A Landau-level droplet of 16 bosons at L = 15 with contact repulsion: bounds from pair numbers

16 bosons in the plane are restricted to one Landau level, with orbitals of angular momentum 0, 1, 2, … and total angular momentum L = 15, which leaves 176 states. A pair of relative angular momentum m (even) has the energy V_m = 1 at m = 0 and 0 beyond. Bound the least interaction energy E.

After allowing for any numerical error, bounds are rounded outwards (lower ones down, upper ones up).

The energy is Σ V_m n_m, where n_m ≥ 0 is the mean number of pairs with that m, so conditions on the n_m bound it from below. The m of the 120 pairs sum to 16/2 times the part of L that isn't in the centre of mass, so Σ m n_m ≤ 16·15/2 = 120, a mean m ≤ 1. The optimum, on the convex hull of V_m, is n₀ = 60 and n₂ = 60, with V₀ = 1 and V₂ = 0, so E ≥ 60·1 + 60·0 → 60.00.

The guiding-centre structure factor at wave number √x is a mean square. Averaged over directions, that says S(x) = 8 exp(x/2) + Σ n_m L_m(x) ≥ 0, with Laguerre's L_m. That optimum satisfies this at all 19 points tried, so nothing is gained.

From above, the best single configuration, in the orbitals 0¹ 1¹⁵ (exponents are occupations), has n₀, n₂, …, n₁₄ ≈ 67.50, 52.50, 0, 0, 0, 0, 0, 0 and, from all its unrounded n_m, E ≤ 67.50. Diagonalization gives 60.00, 60.00, 0, 0, 0, 0, 0, 0 and E ≤ 60.01. So the pair bound is already sharp, to within 10⁻⁶ before rounding.

For L = 12 to 17, the best of these methods, rerun at each L, put E in [72.00, 72.01], [68.00, 68.01], [64.00, 64.01], [60.00, 60.01], [56.00, 56.01], [52.00, 56.01]. So it falls strictly on reaching L = 13, 14, 15 and 16, where the lowest state can't be a centre-of-mass excitation.